Choosing operators to bound an ionization energy: 7 electrons in 5 orbitals of F···H···NH₂ with H1 1.05 Å from F and 1.41 Å from N

The reacting complex F···H···NH₂, with H1 1.05 Å from F and 1.41 Å from N, in a straight line. Its heavy atoms lie in the xy plane. We keep 7 electrons in 5 localized ROHF/6-31G orbitals of the doublet, and freeze the other 12. Filled in the mean field: 1 = σ(H1–F), 2 = p(F), 3 = pz(F). Half filled: 4 = p(N). Empty: 5 = σ*(H1–F).

Let a_p and b_p remove an up and a down electron from orbital p, and E_pq = a_p†a_q + b_p†b_q. Then H = Σ h_pq E_pq + ½ Σ (pq|rs) (E_pq E_rs − δ_qr E_ps) is defined by these rounded integrals, with h_pq = h_qp and (pq|rs) = (qp|rs) = (rs|pq). Any others are set to zero. That can drop small repulsion integrals, apart from their mean field, which we add to h. With that and the rounding, this H is only a model of the active space. Energies are in millihartree.
h11 = −4918, h22 = −4611, h33 = −4612, h44 = −2015, h55 = −3002, h12 = 13, h14 = −313, h15 = 757, h24 = −57, h25 = −16, h45 = 341
(11|11) = 886, (11|22) = 738, (11|33) = 738, (11|44) = 276, (11|55) = 671, (22|22) = 888, (22|33) = 800, (22|44) = 223, (22|55) = 530, (33|33) = 888, (33|44) = 223, (33|55) = 530, (44|44) = 669, (44|55) = 372, (55|55) = 658
(12|12) = 64, (13|13) = 64, (14|14) = 17, (15|15) = 166, (23|23) = 44, (24|24) = 2, (25|25) = 20, (35|35) = 20, (45|45) = 28
(11|12) = −3, (11|14) = 73, (11|15) = −126, (11|24) = 10, (11|25) = 2, (11|45) = −69, (22|12) = −3, (22|14) = 74, (22|15) = −183, (22|24) = 16, (22|25) = 5, (22|45) = −63, (33|12) = −2, (33|14) = 74, (33|15) = −183, (33|24) = 14, (33|25) = 4, (33|45) = −63, (44|14) = −42, (44|15) = 38, (44|24) = −7, (44|25) = −2, (44|45) = 64, (55|12) = −4, (55|14) = 23, (55|15) = 17, (55|24) = 3, (55|45) = −36
(12|24) = 7, (12|25) = −28, (13|34) = 7, (13|35) = −28, (14|15) = −39, (14|24) = 3, (14|45) = −13, (15|24) = −6, (15|25) = −3, (15|45) = 16, (24|25) = −4, (24|45) = −3, (34|35) = −4

Let E₁ be the lowest energy of this finite-basis H for 7 electrons with total spin 1/2 (sector 1), and E₂ that for 6 electrons with total spin 1 (sector 2), in the same orbitals. To bound E₂ − E₁ we need both energies from both sides. ⟨H⟩ is linear in the moments γ_pq = ⟨E_pq⟩ and Γ(pq|rs) = ⟨E_pq E_rs⟩ − δ_qr γ_ps, the spin-free one- and two-electron reduced density matrices (RDMs). As H is real, we can take the state to be real, with γ_pq = γ_qp and Γ(pq|rs) = Γ(rs|pq) = Γ(qp|sr). Minimizing ⟨H⟩ over all values of the moments that meet a chosen set of necessary conditions is a semidefinite program, and gives a lower bound (the variational 2-RDM method, or bootstrap).

Our operators are the excitations E_pq, the triplet excitations M_pq = √6 b_p†a_q, the singlet pairs S_pq = b_q a_p + b_p a_q, the triplet pairs T_pq = √6 a_q a_p, the hole pairs S† and T†, and c_p = √2 a_p and c†. The square roots only clear fractions. Averaging a state over all directions of its spin leaves γ and Γ unchanged, so we always do so, for trial states too. Then γ and Γ determine the averages of our operators' products. Normal ordering gives
⟨E_pq†E_rs⟩ = δ_pr γ_qs + Γ(qp|rs)
⟨M_pq†M_rs⟩ = 3δ_pr γ_qs − Γ(qp|rs) − 2Γ(qs|rp)
⟨S_pq†S_rs⟩ = Γ(pr|qs) + Γ(ps|qr)
⟨T_pq†T_rs⟩ = Γ(pr|qs) − Γ(ps|qr)
For holes, add 2δ_pq w_rs + 2δ_rs w_pq − δ_ps w_rq − δ_rq w_ps to each Γ(pq|rs), where w = δ − γ.

The N-representability conditions that we impose are:
- Sum rules, two for the number of electrons and one for the total spin: in sector 1, Σ γ_pp = 7, Σ_r Γ(pq|rr) = 6γ_pq and Σ Γ(pq|qp) = −12, and in sector 2, Σ γ_pp = 6, Σ_r Γ(pq|rr) = 5γ_pq and Σ Γ(pq|qp) = −10.
- Box bounds: 0 ≤ γ_pp ≤ 2, 0 ≤ Γ(pp|qq) ≤ 4, and any other γ is within ±1 and Γ within ±2.
- ⟨A†A⟩ ≥ 0 for each single operator A above.
- The square O†O has ⟨O†O⟩ ≥ 0 for every real combination O of the operators in a chosen basis, so that their moment matrix ⟨A†B⟩ is positive semidefinite. It has a block for each type of operator, and the constant 1 counts as type E. Complete blocks give the P (S, T), Q (S†, T†) and G (E, M) conditions.

This H is small enough to diagonalize, so we do that first. To make a trial state for each sector, we take the main kets of its exact lowest state, and optimize and round their amplitudes. Each trial state, which we don't normalize, gives an upper bound. In its kets, pq creates the singlet pair a_p†b_q† + a_q†b_p†, pp creates a_p†b_p†, and a lone p creates a_p†.
ψ₁ = 200|11 22 33 4⟩ − 15|22 33 55 4⟩ − 4|22 33 44 5⟩ − 3|22 33 45 1⟩ − 2|11 22 55 4⟩ − 2|11 33 55 4⟩ + 2|22 33 55 1⟩ − |15 33 44 2⟩
Its energy is U₁ ≈ −17463.871, and its correlation energy, counted from its first ket, is 13.9. The orbitals hold 1.99, 2.00, 2.00, 1.00 and 0.01 electrons.

ψ₂ = 100|11 33 2 4⟩ − 10|15 33 2 4⟩ − 9|11 33 2 5⟩ + 6|33 44 1 2⟩ − 4|33 55 2 4⟩ − 2|12 33 4 5⟩
Its energy is U₂ ≈ −16971.234, and its correlation energy, counted from the determinant of its most occupied natural orbitals, is 7.0. The orbitals hold 1.97, 1.00, 2.00, 1.00 and 0.03 electrons. We also solve each sector with complete blocks beforehand, and use those bounds and the exact energies to decide when to stop.

Each sector's gap is its U minus its lower bound, a gain is a rise of that bound, and the window on E₂ − E₁ is the sum of the two gaps. We use one basis for both sectors. We start from 25 operators, and add 23 by a quick search in sector 1 that, after each solve, takes the candidate with the highest estimated gain per operator. That gives this basis:
Complete blocks: S, T
Block E: E31, E35
Block M: M14, M15, M22, M33, M45
Block S†: S11†, S14†, S15†, S22†, S33†, S44†, S45†, S55†
Block T†: all but T23† and T34†
The bounds are then −17532.7 and −17131.6.

At each step we look for single operators or groups of up to three that would rule out either sector's minimizer, and shortlist them by cheap estimates that use the trial states. We try each candidate by solving both sectors again, and keep the one that narrows the window most per operator. Those that we show or work through are picked afterwards: the winner, the best for each sector alone, and a sample that favours the better ones. We give each with the lowest eigenvalue that its block would have at each sector's minimizer. It can gain only where that is negative. Choices are made before rounding, and ties or very near ties are broken arbitrarily. Gains, losses and computed bounds follow from the rounded gaps, so a very small gain or loss shows as zero. Moments, matrix entries, weights and other diagnostics are each rounded from unrounded values, so they can disagree in the last digits, or show as zero when small. Numbers are computed in floating point unless they are called proved. Proved bounds are rounded outwards, and their differences come from the printed numbers. By the minimizer we mean the optimal moments, taken near their analytic centre if they aren't unique.

The dual solution is a certificate: it writes ⟨H⟩ as the bound plus nonnegative terms, such as weighted squares. A term's slack is its value in ψ, so the slacks add up to the gap and show where the bound, or ψ, falls short. In a tight certificate, an operator's square can therefore have a large weight only if the operator nearly annihilates ψ. A certificate's split into squares isn't unique, so squares that we quote in different places can come from different splits.

Step 1. The gaps are 68.8 and 160.4. We try 23 candidates, and show 6.
The minimizer in sector 1 has Γ(24|44) = 0.36 (0.00 in ψ₁; coefficient −14 in ⟨H⟩, counting every term with this moment), γ24 = −0.35 (0.00 in ψ₁; coefficient −114 in ⟨H⟩), γ44 = 1.17 (1.00 in ψ₁), γ22 = 1.84, Γ(22|44) = 2.03, Γ(24|42) = −1.02 and Γ(44|44) = 0.36. For O = S24† − S44†,
⟨O†O⟩ = [2 − γ22 − γ44 + Γ(22|44) + Γ(24|42)] + [4 − 4γ44 + 2Γ(44|44)] − 2[2Γ(24|44) − 2γ24] = 0.00 + 0.04 − 2.84 = −2.80, against less than 0.01 in ψ₁.
add | eigenvalue in sector 1 | in sector 2 | gain in sector 1 | in sector 2
E15, E44 | 0 | −0.23 | 0.0 | 52.7
M11 | −0.010 | −0.054 | 0.9 | 2.9
M11, M12 | −3.3 | −3.3 | 3.4 | 5.6
S12† | −2.3 | −2.3 | 6.4 | 7.2
S24† | −1.6 | −1.2 | 23.6 | 10.6
S25† | −0.26 | −0.45 | 4.8 | 2.6
We keep S24†, which puts a singlet pair into p(F) and p(N). Since S24† puts an electron into the nearly full p(F), it nearly annihilates ψ₁, and its square averages to only 0.0001 there. The new certificate in sector 1 has S24† in the square of S24† − 0.23 S44† − 0.12 S45† + 0.06 S14† + …, with weight 54.

Step 2. The gaps are 45.2 and 149.8. We try 25 candidates, and show 6.
The minimizer in sector 2 has Γ(15|44) = −0.66 (−0.20 in ψ₂; coefficient 76 in ⟨H⟩), γ44 = 1.009, Γ(11|44) = 1.98, Γ(14|41) = −1.00, Γ(14|45) = 0.34, Γ(44|55) = 0.22 and Γ(45|54) = −0.11. For O = M14 − 0.3 M54,
⟨O†O⟩ = [3γ44 − 2Γ(11|44) − Γ(14|41)] + 0.09[3γ44 − 2Γ(44|55) − Γ(45|54)] + 0.6[Γ(14|45) + 2Γ(15|44)] = 0.07 + 0.24 − 0.59 = −0.28, against 0.14 in ψ₂.
add | eigenvalue 1 | eigenvalue 2 | gain 1 | gain 2
E32 | −0.29 | 0.0016 | 0.0 | 0.0
M41 | −0.051 | −0.27 | 1.2 | 15.5
M42 | −0.43 | −0.084 | 1.2 | 0.2
M51 | −0.075 | −0.10 | 10.6 | 4.5
M54 | −0.022 | −0.27 | 0.3 | 14.5
M55 | −0.027 | −0.021 | 1.1 | 0.7
We keep M41, which moves an electron from σ(H1–F) to p(N) and flips its spin. The new certificate in sector 2 has M41 in the square of M45 − 0.22 M41 − 0.16 M15 − 0.03 M14 + …, with weight 81, and its cross terms with M41 supply 72 of the coefficient 76 of Γ(15|44) in ⟨H⟩.

Step 3. The gaps are 44.0 and 134.3. We try 25 candidates, and show 7.
Sector 1. Terms with most slack, taking at most one from each block: the square of T14† − 0.17 T45† + 0.07 T15† − 0.04 T24† + … with weight 115 has 11; the square of S11† − 0.28 S15† + 0.18 S55† + 0.11 S14† + … with weight 214 has 10; the square of S45 + 0.52 S55 + 0.46 S15 + 0.45 S14 + … with weight 14 has 8.
Sector 2. Terms with most slack: the square of T45 − 0.33 T14 − 0.15 T15 + … with weight 267 has 35; the square of M45 − 0.22 M41 − 0.16 M15 − 0.03 M14 + … with weight 81 has 29.
The minimizer in sector 1 has Γ(15|15) = −0.34 (−0.15 in ψ₁; coefficient 166 in ⟨H⟩) and Γ(23|32) = −1.86 (−2.00 in ψ₁; coefficient 44 in ⟨H⟩). For A = M15, B = M22, C = M33 and D = M51,
⟨A†A⟩ = 3γ55 − 2Γ(11|55) − Γ(15|51) = 0.214
⟨A†B⟩ = −2Γ(12|25) − Γ(15|22) = −0.172, ⟨B†B⟩ = 3γ22 − 3Γ(22|22) = 0.22
⟨A†C⟩ = −2Γ(13|35) − Γ(15|33) = −0.130, ⟨B†C⟩ = −Γ(22|33) − 2Γ(23|32) = 0, ⟨C†C⟩ = 3γ33 − 3Γ(33|33) = 0.21
⟨A†D⟩ = −3Γ(15|15) = 1.02, ⟨B†D⟩ = −2Γ(12|25) − Γ(15|22) = −0.17, ⟨C†D⟩ = −2Γ(13|35) − Γ(15|33) = −0.13, ⟨D†D⟩ = 3γ11 − 2Γ(11|55) − Γ(15|51) = 5.75
So O = A + 0.5B + 0.4C − 0.2D has ⟨O†O⟩ = −0.10, against 0.10 in ψ₁.
add | eigenvalue 1 | eigenvalue 2 | gain 1 | gain 2
E21, E22, E33 | −0.79 | −0.17 | 0.6 | 0.0
E34 | −0.045 | 0.0046 | 2.0 | 0.0
M11 | −0.020 | −0.051 | 0.5 | 2.6
M12 | −1.9 | −1.8 | 2.2 | 2.5
M51 | −0.086 | −0.15 | 13.6 | 8.9
M54 | −0.018 | −0.11 | 0.5 | 3.0
S25† | −0.25 | −0.29 | 2.0 | 2.8
We keep M51, which moves an electron from σ(H1–F) to σ*(H1–F) and flips its spin. To see why M15 and M51 go together, note that M15|22 33 55 4⟩ = −M51|11 22 33 4⟩. These kets have amplitudes −15 and 200 in ψ₁, so they cancel in M15 − 0.075 M51. Its square averages to 0.0022 in ψ₁, against 0.036 for M15 alone. The new certificate in sector 1 has M51 in the square of M15 + 0.48 M22 + 0.47 M33 − 0.1 M51 + …, with weight 157, and its cross terms with M51 supply 97 of the coefficient 166 of Γ(15|15) in ⟨H⟩.

Step 4. The gaps are 30.4 and 125.4. We try 24 candidates, and show 7.
Sector 1. Terms with most slack: the square of T14† − 0.2 T45† + 0.1 T15† + 0.08 T25† + … with weight 67 has 8; the square of S45 + 0.48 S14 − 0.47 S12 + 0.45 S55 + … with weight 10 has 8; the square of T45 − 0.53 T15 − 0.16 T14 − 0.1 T25 + … with weight 46 has 5.
The minimizer in sector 1 has Γ(12|41) = 0.65 (0.00 in ψ₁; coefficient 0 in ⟨H⟩). For A = S12† and B = S14†,
⟨A†A⟩ = 2 − γ11 − γ22 + Γ(11|22) + Γ(12|21) = 0
⟨A†B⟩ = −γ24 + Γ(11|24) + Γ(12|41) = 0.92, ⟨B†B⟩ = 2 − γ11 − γ44 + Γ(11|44) + Γ(14|41) = 0.02
So O = A − B has ⟨O†O⟩ = −1.8, against 0.01 in ψ₁.
add | eigenvalue 1 | eigenvalue 2 | gain 1 | gain 2
E11, E12, E33 | −0.71 | −0.81 | 0.5 | 0.4
M11 | −0.0057 | −0.00067 | 0.6 | 0.0
M21 | −1.3 | −0.47 | 0.9 | 0.1
M55 | −0.085 | −0.028 | 1.5 | 1.2
S12† | −1.6 | −1.6 | 9.1 | 4.0
S25† | −0.29 | −0.27 | 1.9 | 2.4
T34† | −0.13 | 0 | 4.7 | 0.0
We keep S12†, which puts a singlet pair into σ(H1–F) and p(F). Since S12† puts an electron into the nearly full p(F), it nearly annihilates ψ₁, and its square averages to about 0 there. The new certificate in sector 1 has S12† in the square of S12† − 0.01 S45† + …, with weight 259, and its cross terms with S12† supply −5.3 of the coefficient −12 of Γ(15|24) in ⟨H⟩.

Step 5. The gaps are 21.34 and 121.4. We try 23 candidates, and show 7.
The minimizer in sector 2 has Γ(15|44) = −0.61 (−0.20 in ψ₂; coefficient 76 in ⟨H⟩), Γ(15|33) = 0.25 (−0.41 in ψ₂; coefficient −366 in ⟨H⟩), γ33 = 1.57, γ44 = 1.01, γ55 = 0.13, Γ(15|51) = −0.05, Γ(33|33) = 1.15, Γ(33|44) = 1.47 and Γ(44|44) = 0.01. For O = E15 + 0.8 E44 − 0.4 E33,
⟨O†O⟩ = [γ55 + Γ(15|51)] + 0.64[γ44 + Γ(44|44)] + 0.16[γ33 + Γ(33|33)] + 1.6Γ(15|44) − 0.8Γ(15|33) − 0.64Γ(33|44) = 0.08 + 0.65 + 0.44 − 0.98 − 0.20 − 0.94 = −0.95, against 0.057 in ψ₂.
add | eigenvalue 1 | eigenvalue 2 | gain 1 | gain 2
E15, E33, E44 | −0.14 | −0.53 | 13.52 | 78.9
E21, E44, E45 | −0.10 | −0.0027 | 0.70 | 0.2
E32 | −0.0015 | −0.13 | 0.00 | 0.1
M11 | −0.0032 | −0.00080 | 0.60 | 0.0
M31, M35 | −0.17 | −0.22 | 1.93 | 0.1
M52 | −0.00040 | −0.0086 | 0.00 | 0.1
T34† | −0.14 | −0.035 | 5.19 | 0.0
We keep E15, E33 and E44. Note that E44|11 33 2 4⟩ = 0.5 E33|11 33 2 4⟩. So this ket of ψ₂ is annihilated by E44 − 0.5 E33. Its square averages to 0.011 in ψ₂, against 1.0 for E44 alone. The new certificate in sector 2 has E33 in the square of E15 + 0.51 E44 − 0.16 E33, with weight 305, and its cross terms with E33 supply −96 of the coefficient −366 of Γ(15|33) in ⟨H⟩.

Step 6. The gaps are 7.82 and 42.5. We try 23 candidates, and show 8.
The minimizer in sector 2 has Γ(15|44) = −0.288 (−0.20 in ψ₂; coefficient 76 in ⟨H⟩), γ45 = −0.076 (−0.092 in ψ₂; coefficient 682 in ⟨H⟩), Γ(14|44) = 0.101 (0.06 in ψ₂; coefficient −84 in ⟨H⟩), γ44 = 0.996, γ55 = 0.073, Γ(14|41) = −0.948, Γ(14|51) = 0.091, Γ(15|51) = 0.016 and Γ(44|44) = 0.02. For O = E15 − 0.7 E14 + 0.3 E44,
⟨O†O⟩ = [γ55 + Γ(15|51)] + 0.49[γ44 + Γ(14|41)] + 0.09[γ44 + Γ(44|44)] − 1.4[γ45 + Γ(14|51)] + 0.6Γ(15|44) − 0.42Γ(14|44) = 0.089 + 0.024 + 0.091 − 0.021 − 0.173 − 0.042 = −0.032, against 0.021 in ψ₂.
add | eigenvalue 1 | eigenvalue 2 | gain 1 | gain 2
1 | −0.0020 | −0.078 | 0.66 | 21.9
E14 | −0.00025 | −0.044 | 0.04 | 4.3
E22 | −0.0067 | −0.21 | 0.67 | 23.6
E41 | −0.000062 | −0.013 | 0.02 | 2.7
E45 | −0.020 | −0.010 | 1.99 | 0.0
E51 | −0.014 | −0.036 | 3.13 | 9.7
M24 | −0.15 | −0.015 | 0.55 | 0.1
M44, M54 | −0.013 | −0.12 | 1.04 | 1.9
We keep E22, which counts the electrons in p(F). The new certificate in sector 2 has E22 in the square of E15 + 0.73 E44 − 0.17 E22 − 0.16 E33, with weight 206, and its cross terms with E22 supply −70 of the coefficient −366 of Γ(15|22) in ⟨H⟩.

Step 7. The gaps are 7.15 and 18.94. We try 26 candidates, and show 7.
Sector 1. Slack in each block or other part of the certificate, leaving out any that rounds to zero: E 1.8, M 1.3, S 1.5, S† 1.1, T 0.7, T† 0.8.
Sector 1. Terms with most slack: the square of E15 + 0.95 E44 − 0.32 E22 − 0.17 E33 with weight 137 has 1.8; the square of M15 + 0.26 M45 + 0.19 M33 + 0.15 M22 + … with weight 181 has 1.2; the square of S25 + 0.73 S45 + 0.41 S44 − 0.18 S14 + … with weight 22 has 0.9.
The minimizer in sector 2 has Γ(15|44) = −0.232 (−0.203 in ψ₂; coefficient 76 in ⟨H⟩) and Γ(22|44) = 1.15 (1.00 in ψ₂). For A = E15, B = E44, C = E22 and D = E51,
⟨A†A⟩ = γ55 + Γ(15|51) = 0.0711
⟨A†B⟩ = Γ(15|44) = −0.232, ⟨B†B⟩ = γ44 + Γ(44|44) = 0.984
⟨A†C⟩ = Γ(15|22) = −0.226, ⟨B†C⟩ = Γ(22|44) = 1.152, ⟨C†C⟩ = γ22 + Γ(22|22) = 1.63
⟨A†D⟩ = Γ(15|15) = −0.147, ⟨B†D⟩ = Γ(15|44) = −0.23, ⟨C†D⟩ = Γ(15|22) = −0.23, ⟨D†D⟩ = γ11 + Γ(15|51) = 1.96
So O = A + 0.4B − 0.16C + 0.1D has ⟨O†O⟩ = −0.011, against 0.0053 in ψ₂.
add | eigenvalue 1 | eigenvalue 2 | gain 1 | gain 2
1 | −0.000060 | −0.0037 | 0.02 | 0.77
E11 | −0.000009 | −0.0092 | 0.00 | 0.79
E24 | −0.053 | −0.28 | 0.76 | 2.23
E51 | −0.014 | −0.016 | 2.94 | 4.31
E54 | −0.00028 | −0.0088 | 0.05 | 1.81
M11 | −0.0035 | −0.0026 | 0.18 | 0.20
M54 | −0.0026 | −0.054 | 0.26 | 2.31
We keep E51, which moves an electron from σ(H1–F) to σ*(H1–F). The new certificate in sector 2 has E51 in the square of E15 + 0.54 E44 − 0.1 E22 + 0.08 E51 + …, with weight 267, and its cross terms with E51 supply 45 of the coefficient 166 of Γ(15|15) in ⟨H⟩.

Step 8. The gaps are 4.21 and 14.63. We try 25 candidates, and show 8.
Sector 1. Slack by part: single operators 0.03, E 0.30, M 0.73, S 1.45, S† 0.57, T 0.36, T† 0.77.
Sector 1. Terms with most slack: the square of S25 + 0.88 S45 + 0.5 S44 − 0.18 S14 + … with weight 22 has 0.9; the square of M15 + 0.35 M45 − 0.14 M14 − 0.09 M51 + … with weight 143 has 0.7.
Sector 2. Terms with most slack: the square of M15 − 0.23 M14 + 0.13 M45 + 0.12 M33 + … with weight 127 has 4.1; the square of S55 + 0.91 S15 + 0.64 S44 − 0.28 S45 + … with weight 42 has 2.1; the square of S12† + 0.13 S24† + … with weight 79 has 1.9.
The minimizer in sector 2 has γ44 = 0.977 (0.996 in ψ₂) and Γ(14|41) = −0.954 (−0.977 in ψ₂; coefficient 17 in ⟨H⟩). For A = M14, B = M44 and C = M54,
⟨A†A⟩ = 3γ44 − 2Γ(11|44) − Γ(14|41) = 0.045
⟨A†B⟩ = −3Γ(14|44) = −0.237, ⟨B†B⟩ = 3γ44 − 3Γ(44|44) = 2.89
⟨A†C⟩ = −Γ(14|45) − 2Γ(15|44) = 0.329, ⟨B†C⟩ = −3Γ(44|45) = 0.03, ⟨C†C⟩ = 3γ44 − 2Γ(44|55) − Γ(45|54) = 2.89
So O = A + 0.1B − 0.1C has ⟨O†O⟩ = −0.011, against 0.014 in ψ₂.
add | eigenvalue 1 | eigenvalue 2 | gain 1 | gain 2
1 | −0.000015 | −0.0033 | 0.00 | 1.33
E14 | −0.0027 | −0.071 | 0.30 | 2.43
E42 | −0.00069 | −0.017 | 0.04 | 0.47
E55 | −0.000002 | −0.0044 | 0.00 | 0.96
M21 | −0.16 | −0.029 | 0.54 | 0.15
M44, M54 | −0.010 | −0.077 | 0.86 | 2.61
S25† | −0.15 | −0.10 | 0.94 | 2.25
T23†, T34† | −0.041 | −0.053 | 0.38 | 0.03
We keep S25†, which puts a singlet pair into p(F) and σ*(H1–F). Note that S12†|15 33 2 4⟩ = −S25†|11 33 2 4⟩ and S12†|12 33 4 5⟩ = −2 S25†|11 33 2 4⟩. In ψ₂, |15 33 2 4⟩, |12 33 4 5⟩ and |11 33 2 4⟩ have amplitudes −10, −2 and 100, so they cancel in S12† − 0.14 S25†. Its square averages to 0.0026 in ψ₂, against 0.020 for S12† alone. The new certificate in sector 2 has S25† in the square of S12† − 0.23 S25† − 0.19 S15† + 0.13 S14† + …, with weight 80, and its cross terms with S25† supply −38 of the coefficient −56 of Γ(12|25) in ⟨H⟩.

Step 9. The gaps are 3.27 and 12.38. We try 26 candidates, and show 7.
The minimizer in sector 1 has Γ(14|45) = 0.07 (0.02 in ψ₁; coefficient −26 in ⟨H⟩) and Γ(15|15) = −0.162 (−0.149 in ψ₁; coefficient 166 in ⟨H⟩). For A = M15, B = M51 and C = M44,
⟨A†A⟩ = 3γ55 − 2Γ(11|55) − Γ(15|51) = 0.0446
⟨A†B⟩ = −3Γ(15|15) = 0.485, ⟨B†B⟩ = 3γ11 − 2Γ(11|55) − Γ(15|51) = 5.95
⟨A†C⟩ = −2Γ(14|45) − Γ(15|44) = −0.155, ⟨B†C⟩ = −2Γ(14|45) − Γ(15|44) = −0.16, ⟨C†C⟩ = 3γ44 − 3Γ(44|44) = 2.99
So O = A − 0.08B + 0.05C has ⟨O†O⟩ = −0.0017, against 0.0054 in ψ₁.
add | eigenvalue 1 | eigenvalue 2 | gain 1 | gain 2
E14 | −0.0022 | −0.012 | 0.26 | 1.94
E41 | −0.00024 | −0.0071 | 0.07 | 1.67
E54 | −0.00015 | −0.0084 | 0.03 | 1.45
M25 | −0.019 | −0.0033 | 0.14 | 0.02
M44 | −0.0076 | −0.039 | 0.75 | 0.64
M44, M54 | −0.010 | −0.091 | 0.95 | 3.10
M54 | −0.0018 | −0.052 | 0.15 | 2.21
We keep M54, which moves an electron from p(N) to σ*(H1–F) and flips its spin. Note that M14|15 33 2 4⟩ = −M54|11 33 2 4⟩. These kets have amplitudes −10 and 100 in ψ₂, so they cancel in M14 − 0.1 M54. Its square averages to 0.019 in ψ₂, against 0.049 for M14 alone. The new certificate in sector 2 has M54 in the square of M15 − 0.69 M14 + 0.22 M45 + 0.09 M54 + …, with weight 63, and its cross terms with M54 supply 16 of the coefficient 76 of Γ(15|44) in ⟨H⟩.

Step 10. The gaps are 3.12 and 10.17. We try 27 candidates, and show 8.
The minimizer in sector 1 has Γ(14|45) = 0.07 (0.02 in ψ₁; coefficient −26 in ⟨H⟩) and Γ(15|15) = −0.162 (−0.149 in ψ₁; coefficient 166 in ⟨H⟩). For A = M15, B = M51 and C = M44,
⟨A†A⟩ = 3γ55 − 2Γ(11|55) − Γ(15|51) = 0.0442
⟨A†B⟩ = −3Γ(15|15) = 0.486, ⟨B†B⟩ = 3γ11 − 2Γ(11|55) − Γ(15|51) = 5.95
⟨A†C⟩ = −2Γ(14|45) − Γ(15|44) = −0.157, ⟨B†C⟩ = −2Γ(14|45) − Γ(15|44) = −0.16, ⟨C†C⟩ = 3γ44 − 3Γ(44|44) = 2.99
So O = A − 0.08B + 0.05C has ⟨O†O⟩ = −0.0024, against 0.0054 in ψ₁.
add | eigenvalue 1 | eigenvalue 2 | gain 1 | gain 2
E11 | −0.000001 | −0.0025 | 0.00 | 0.28
E32 | −0.028 | −0.0019 | 0.00 | 0.00
E41 | −0.00024 | −0.0068 | 0.06 | 1.51
M32, M34, M35 | −0.052 | 0 | 0.08 | 0.00
M32, M35 | −0.046 | 0 | 0.00 | 0.00
M44 | −0.0079 | −0.036 | 0.80 | 0.89
S13†, S34† | −0.0025 | −0.10 | 0.04 | 0.50
T34† | −0.012 | 0 | 0.45 | 0.00
We keep M44, which flips the spin in p(N). The new certificate in sector 2 has M44 in the square of M14 − 0.63 M15 − 0.11 M54 + 0.08 M44 + …, with weight 50, and its cross terms with M44 supply −24 of the coefficient −84 of Γ(14|44) in ⟨H⟩.

Step 11. The gaps are 2.321 and 9.28. We try 29 candidates, and show 7.
Sector 1. Terms with most slack: the square of T45 − 0.92 T15 − 0.44 T25 + … with weight 12 has 0.44; the square of M15 + 0.2 M45 − 0.17 M14 + 0.11 M33 + … with weight 207 has 0.35.
The minimizer in sector 1 has Γ(33|45) = 0.006 (−0.004 in ψ₁; coefficient −126 in ⟨H⟩) and Γ(44|45) = −0.006 (−0.001 in ψ₁; coefficient 128 in ⟨H⟩). For A = E44, B = E45, C = E33 and D = E15,
⟨A†A⟩ = γ44 + Γ(44|44) = 1.0118
⟨A†B⟩ = γ45 + Γ(44|45) = −0.0070, ⟨B†B⟩ = γ55 + Γ(45|54) = 0.0104
⟨A†C⟩ = Γ(33|44) = 2.0040, ⟨B†C⟩ = Γ(33|45) = 0.0059, ⟨C†C⟩ = γ33 + Γ(33|33) = 3.996
⟨A†D⟩ = Γ(15|44) = 0.0176, ⟨B†D⟩ = Γ(15|54) = −0.0037, ⟨C†D⟩ = Γ(15|33) = 0.043, ⟨D†D⟩ = γ55 + Γ(15|51) = 0.016
So O = A + 0.9B − 0.5C + 0.4D has ⟨O†O⟩ = −0.0059, against 0.0064 in ψ₁.
add | eigenvalue 1 | eigenvalue 2 | gain 1 | gain 2
E21 | −0.0055 | −0.010 | 0.108 | 0.11
E41 | −0.00054 | −0.0048 | 0.117 | 1.15
E45 | −0.0056 | −0.035 | 0.568 | 0.61
E52 | −0.00070 | −0.0015 | 0.085 | 0.18
E55 | −0.000018 | −0.0026 | 0.004 | 0.45
M32, M34, M35 | −0.056 | −0.0023 | 0.026 | 0.00
T23† | −0.066 | −0.023 | 0.000 | 0.00
We keep E41, which moves an electron from σ(H1–F) to p(N).

Step 12. The gaps are 2.204 and 8.13. We try 27 candidates, and show 9.
The minimizer in sector 2 has Γ(22|44) = 1.86 (1.00 in ψ₂) and Γ(33|33) = 0.24 (2.00 in ψ₂). For A = E14, B = E44, C = E22 and D = E33,
⟨A†A⟩ = γ44 + Γ(14|41) = 0.0168
⟨A†B⟩ = Γ(14|44) = 0.0575, ⟨B†B⟩ = γ44 + Γ(44|44) = 0.9868
⟨A†C⟩ = Γ(14|22) = 0.0664, ⟨B†C⟩ = Γ(22|44) = 1.8555, ⟨C†C⟩ = γ22 + Γ(22|22) = 3.683
⟨A†D⟩ = Γ(14|33) = 0.0274, ⟨B†D⟩ = Γ(33|44) = 1.0772, ⟨C†D⟩ = Γ(22|33) = 2.026, ⟨D†D⟩ = γ33 + Γ(33|33) = 1.356
So O = A − 0.64B + 0.2C + 0.2D has ⟨O†O⟩ = −0.0022, against 0.0078 in ψ₂.
add | eigenvalue 1 | eigenvalue 2 | gain 1 | gain 2
E14 | −0.0028 | −0.0093 | 0.220 | 0.77
E32 | −0.026 | −0.0016 | 0.000 | 0.00
E34 | −0.0065 | −0.037 | 0.190 | 0.06
E45 | −0.0063 | −0.033 | 0.622 | 0.13
M24, M55 | −0.021 | −0.035 | 0.445 | 0.16
M31, M34, M35 | −0.0061 | −0.055 | 0.059 | 0.34
M31, M35 | −0.00016 | −0.013 | 0.001 | 0.05
S13†, S35† | −0.0013 | −0.047 | 0.113 | 1.64
T23† | −0.066 | −0.028 | 0.000 | 0.00
We keep E14, which moves an electron from p(N) to σ(H1–F). The new certificate in sector 2 has E14 in the square of E15 + 0.88 E44 − 0.65 E14 − 0.21 E33 + …, with weight 84, and its cross terms with E14 supply 23 of the coefficient 148 of Γ(14|33) in ⟨H⟩.

Step 13. The gaps are 1.984 and 7.36. We try 27 candidates, and show 8.
Sector 2. Slack by part: single operators 0.2, E 0.6, M 1.2, S 0.7, S† 0.7, T 1.5, T† 2.5.
Sector 2. Terms with most slack: the square of T14† − 0.9 T15† − 0.43 T12† + 0.28 T25† + … with weight 7.0 has 2.2; the square of T45 − 0.31 T15 − 0.15 T14 − 0.06 T25 + … with weight 97 has 1.3; the square of M15 − 0.41 M14 + 0.1 M45 + 0.1 M33 + … with weight 120 has 1.1.
The minimizer in sector 1 has γ25 = 0.016 (0.000 in ψ₁; coefficient −32 in ⟨H⟩) and Γ(25|33) = −0.014 (0.000 in ψ₁; coefficient 8 in ⟨H⟩). For A = T23† and B = T35†,
⟨A†A⟩ = 6 − 3γ22 − 3γ33 + Γ(22|33) − Γ(23|32) = 0
⟨A†B⟩ = 3γ25 + Γ(23|35) − Γ(25|33) = 0.07, ⟨B†B⟩ = 6 − 3γ33 − 3γ55 + Γ(33|55) − Γ(35|53) = 0.00
So O = A − B has ⟨O†O⟩ = −0.14, against 0 in ψ₁.
add | eigenvalue 1 | eigenvalue 2 | gain 1 | gain 2
E24 | −0.011 | −0.058 | 0.251 | 0.48
E42 | −0.0014 | −0.0077 | 0.190 | 0.52
E45 | −0.0044 | −0.017 | 0.419 | 0.11
E54 | −0.00068 | −0.014 | 0.064 | 0.56
M55 | −0.0066 | −0.00090 | 0.178 | 0.03
S13†, S34† | −0.0023 | −0.075 | 0.014 | 0.81
S13†, S35† | −0.00044 | −0.043 | 0.021 | 1.91
T23† | −0.072 | −0.038 | 0.000 | 0.00
We keep S13† and S35†. The new certificate in sector 2 has S13† in the square of S13† − 0.15 S35†, with weight 78, and its cross terms with S13† supply −24 of the coefficient −56 of Γ(13|35) in ⟨H⟩.

Step 14. The gaps are 1.963 and 5.45. We try 24 candidates, and show 8.
Sector 2. Terms with most slack: the square of T45 − 0.3 T15 − 0.15 T14 − 0.08 T25 + … with weight 91 has 1.2; the square of M15 − 0.26 M14 + 0.13 M45 + 0.07 M33 + … with weight 155 has 0.7; the square of T15† − 0.63 T14† + 0.11 T12† − 0.04 T25† + … with weight 52 has 0.6.
The minimizer in sector 2 has Γ(11|33) = 3.22 (3.94 in ψ₂) and Γ(33|44) = 1.62 (1.99 in ψ₂). For A = S34† and B = S13†,
⟨A†A⟩ = 2 − γ33 − γ44 + Γ(33|44) + Γ(34|43) = 0
⟨A†B⟩ = −γ14 + Γ(13|34) + Γ(14|33) = −0.053, ⟨B†B⟩ = 2 − γ11 − γ33 + Γ(11|33) + Γ(13|31) = 0.01
So O = A + 0.9B has ⟨O†O⟩ = −0.087, against 0 in ψ₂.
add | eigenvalue 1 | eigenvalue 2 | gain 1 | gain 2
E24 | −0.011 | −0.14 | 0.257 | 0.95
E42 | −0.0015 | −0.012 | 0.181 | 0.46
E45 | −0.0044 | −0.00016 | 0.399 | 0.02
M24, M25, M55 | −0.022 | −0.025 | 0.363 | 0.15
M32, M35 | −0.063 | 0 | 0.000 | 0.00
M52 | −0.000010 | −0.0019 | 0.000 | 0.05
S34† | −0.0041 | −0.068 | 0.148 | 0.53
T23† | −0.071 | −0.059 | 0.000 | 0.00
We keep E24, which moves an electron from p(N) to p(F).

Step 15. The gaps are 1.706 and 4.50. We try 23 candidates, and show 6.
Sector 2. Slack by part: single operators 0.35, E 0.71, M 1.00, S 0.54, S† 0.59, T 1.08, T† 0.23.
The minimizer in sector 2 has Γ(11|33) = 2.69 (3.94 in ψ₂) and Γ(33|44) = 1.36 (1.99 in ψ₂). For A = S34† and B = S13†,
⟨A†A⟩ = 2 − γ33 − γ44 + Γ(33|44) + Γ(34|43) = 0
⟨A†B⟩ = −γ14 + Γ(13|34) + Γ(14|33) = −0.072, ⟨B†B⟩ = 2 − γ11 − γ33 + Γ(11|33) + Γ(13|31) = 0.02
So O = A + 0.9B has ⟨O†O⟩ = −0.11, against 0 in ψ₂.
add | eigenvalue 1 | eigenvalue 2 | gain 1 | gain 2
E21 | −0.0021 | −0.000063 | 0.058 | 0.00
E45 | −0.0041 | −0.0030 | 0.447 | 0.04
E52 | −0.0026 | −0.0051 | 0.169 | 0.33
M32, M34, M35 | −0.085 | −0.0059 | 0.101 | 0.00
M34, M35 | −0.0064 | −0.0044 | 0.101 | 0.00
S34† | −0.0039 | −0.090 | 0.157 | 1.01
We keep S34†, which puts a singlet pair into pz(F) and p(N).

Step 16. The gaps are 1.549 and 3.49. We try 24 candidates, and show 8.
Sector 2. Terms with most slack: the square of T45 − 0.26 T15 − 0.13 T14 − 0.06 T25 + … with weight 84 has 1.1; the square of M15 + 0.06 M45 + 0.05 M14 − 0.05 M51 + … with weight 211 has 0.36; the square of S45 − 0.62 S15 + 0.25 S44 − 0.11 S55 + … with weight 109 has 0.36.
The minimizer in sector 1 has γ25 = 0.022 (0.000 in ψ₁; coefficient −32 in ⟨H⟩), Γ(23|35) = 0.009 (0.000 in ψ₁; coefficient 0 in ⟨H⟩), γ22 = 1.998, γ55 = 0.014, Γ(23|32) = −1.997 and Γ(35|53) = −0.013. For O = E32 − E35,
⟨O†O⟩ = [γ22 + Γ(23|32)] + [γ55 + Γ(35|53)] − 2[γ25 + Γ(23|35)] = 0.001 + 0.001 − 0.062 = −0.060, against 0.0004 in ψ₁.
add | eigenvalue 1 | eigenvalue 2 | gain 1 | gain 2
E12 | −0.00027 | −0.00044 | 0.008 | 0.02
E25 | −0.074 | −0.067 | 0.279 | 0.28
E32 | −0.030 | −0.015 | 0.000 | 0.00
E54 | −0.0013 | −0.015 | 0.050 | 0.26
M25, M52, M55 | −0.010 | −0.0023 | 0.180 | 0.08
M55 | −0.0037 | −0.00036 | 0.113 | 0.04
S23† | −0.024 | −0.022 | 0.000 | 0.00
T34† | −0.0088 | −0.011 | 0.398 | 0.08
We keep E25, which moves an electron from σ*(H1–F) to p(F). The new certificate in sector 1 has E25 in the square of E25 − 0.77 E15 − 0.21 E44 + 0.12 E22 + …, with weight 20, and its cross terms with E25 supply 4.8 of the coefficient 10 of Γ(22|25) in ⟨H⟩.

Step 17. The gaps are 1.270 and 3.21. We try 24 candidates, and show 6.
Sector 1. Slack by part: single operators 0.13, E 0.22, M 0.24, S 0.17, S† 0.32, T† 0.19.
The minimizer in sector 2 has Γ(12|45) = 0.04 (0.00 in ψ₂; coefficient 0 in ⟨H⟩) and Γ(15|15) = −0.095 (−0.077 in ψ₂; coefficient 166 in ⟨H⟩). For A = M15, B = M51, C = M24 and D = M22,
⟨A†A⟩ = 3γ55 − 2Γ(11|55) − Γ(15|51) = 0.0173
⟨A†B⟩ = −3Γ(15|15) = 0.284, ⟨B†B⟩ = 3γ11 − 2Γ(11|55) − Γ(15|51) = 5.81
⟨A†C⟩ = −2Γ(12|45) − Γ(15|42) = −0.070, ⟨B†C⟩ = −2Γ(14|25) − Γ(15|24) = 0.01, ⟨C†C⟩ = 3γ44 − 2Γ(22|44) − Γ(24|42) = 1.84
⟨A†D⟩ = −2Γ(12|25) − Γ(15|22) = −0.086, ⟨B†D⟩ = −2Γ(12|25) − Γ(15|22) = −0.09, ⟨C†D⟩ = 3γ24 − 3Γ(22|24) = 0.00, ⟨D†D⟩ = 3γ22 − 3Γ(22|22) = 2.78
So O = A − 0.05B + 0.04C + 0.03D has ⟨O†O⟩ = −0.0017, against 0.0043 in ψ₂.
add | eigenvalue 1 | eigenvalue 2 | gain 1 | gain 2
E21 | −0.00017 | −0.0048 | 0.002 | 0.20
E34 | −0.0033 | −0.012 | 0.205 | 0.03
M11 | −0.00089 | −0.00025 | 0.050 | 0.01
M24 | −0.0032 | −0.0027 | 0.038 | 0.01
S23† | −0.0040 | −0.0030 | 0.000 | 0.00
T34† | −0.0080 | −0.0082 | 0.297 | 0.13
We keep T34†, which puts a triplet pair into pz(F) and p(N).

Step 18. The gaps are 0.973 and 3.08. We try 18 candidates, and show 11.
The minimizer in sector 2 has Γ(24|52) = 0.098 (0.088 in ψ₂; coefficient −8 in ⟨H⟩) and Γ(25|52) = −0.036 (−0.027 in ψ₂; coefficient 20 in ⟨H⟩). For A = E25, B = E24 and C = E21,
⟨A†A⟩ = γ55 + Γ(25|52) = 0.0006
⟨A†B⟩ = γ45 + Γ(24|52) = 0.0002, ⟨B†B⟩ = γ44 + Γ(24|42) = 0.004
⟨A†C⟩ = γ15 + Γ(12|25) = −0.058, ⟨B†C⟩ = γ14 + Γ(12|24) = 0.058, ⟨C†C⟩ = γ11 + Γ(12|21) = 0.98
So O = A − 0.6B + 0.1C has ⟨O†O⟩ = −0.0070, against 0.0031 in ψ₂.
add | eigenvalue 1 | eigenvalue 2 | gain 1 | gain 2
1 | −0.00016 | −0.0020 | 0.016 | 0.09
E11 | −0.000005 | −0.0034 | 0.000 | 0.05
E13 | −0.000039 | −0.00043 | 0.004 | 0.01
E21 | −0.0011 | −0.0063 | 0.020 | 0.18
E32 | −0.0041 | −0.000002 | 0.000 | 0.00
E42 | −0.00057 | −0.023 | 0.068 | 0.17
E52 | −0.00047 | −0.00021 | 0.015 | 0.02
E55 | −0.00012 | −0.0036 | 0.005 | 0.11
M11 | −0.00047 | −0.000050 | 0.038 | 0.00
M55 | −0.0013 | −0.000079 | 0.090 | 0.01
S23† | −0.0047 | −0.0041 | 0.000 | 0.00
We keep E42, which moves an electron from p(F) to p(N). The new certificate in sector 2 has E42 in the square of E15 + 0.87 E44 − 0.47 E14 − 0.03 E42 + …, with weight 153, and its cross terms with E42 supply −10 of the coefficient −12 of Γ(15|24) in ⟨H⟩.

With 21 operators added, the gaps are 0.905 and 2.914. We stop here to keep the program small. Complete blocks would leave 0.389 and 1.864. This is what each of the earlier choices is now worth:
operators | loss in sector 1 if removed | in sector 2
S24† | 0.833 | 1.92
M41 | 0.425 | 0.16
M51 | 0.886 | 1.60
S12† | 3.50 | 5.26
E15, E33, E44 | 0.773 | 91.3
E22 | 0.025 | 5.28
E51 | 0.427 | 2.25
S25† | 0.180 | 3.28
M54 | 0.167 | 0.009
M44 | 0.797 | 0.11
E41 | 0.096 | 1.04
E14 | 0.006 | 1.01
S13†, S35† | 0.198 | 3.17
E24 | 0.195 | 0.53
S34† | 0.198 | 0.88
E25 | 0.172 | 0.25
T34† | 0.235 | 0.13

The sum-of-squares certificate for the conditions that we chose, rounded to rational numbers and verified in exact arithmetic, proves E₁ ≥ −17464.777. These are some of its main squares:
weight | operator | slack
293 | S15† − 0.3 S14† − 0.23 S11† − 0.11 S44† + … | 0.07
223 | M15 − 0.1 M14 − 0.08 M51 − 0.06 M33 + … | 0.11
196 | E15 + 0.17 E44 + 0.08 E51 − 0.06 E22 + … | 0.06
45 | S55 − 0.43 S45 + 0.16 S44 + 0.11 S15 + … | 0.09
Note that E15|22 33 55 4⟩ = E51|11 22 33 4⟩. These kets have amplitudes −15 and 200 in ψ₁, so they cancel in E15 + 0.075 E51. Its square averages to 0.00082 in ψ₁, against 0.012 for E15 alone.

The sum-of-squares certificate for the conditions that we chose, rounded to rational numbers and verified in exact arithmetic, proves E₂ ≥ −16974.149. These are some of its main squares:
weight | operator | slack
373 | S15 + 0.18 S55 + 0.11 S11 + 0.1 S14 + … | 0.06
211 | M15 + 0.07 M45 + 0.05 M14 − 0.05 M51 + … | 0.29
161 | S12† − 0.15 S25† + 0.07 S24† + … | 0.45
91 | S11† − 0.51 S15† + 0.13 S14† + 0.11 S55† + … | 0.08

With the trial states, we have proved −17464.777 ≤ E₁ ≤ −17463.870 and −16974.149 ≤ E₂ ≤ −16971.234, and so 489.721 ≤ E₂ − E₁ ≤ 493.543. In particular, sector 1 is the lower. This holds for this rounded H, and is not a bound for the real molecule. Our earlier diagonalization gave E₂ − E₁ ≈ 492.562.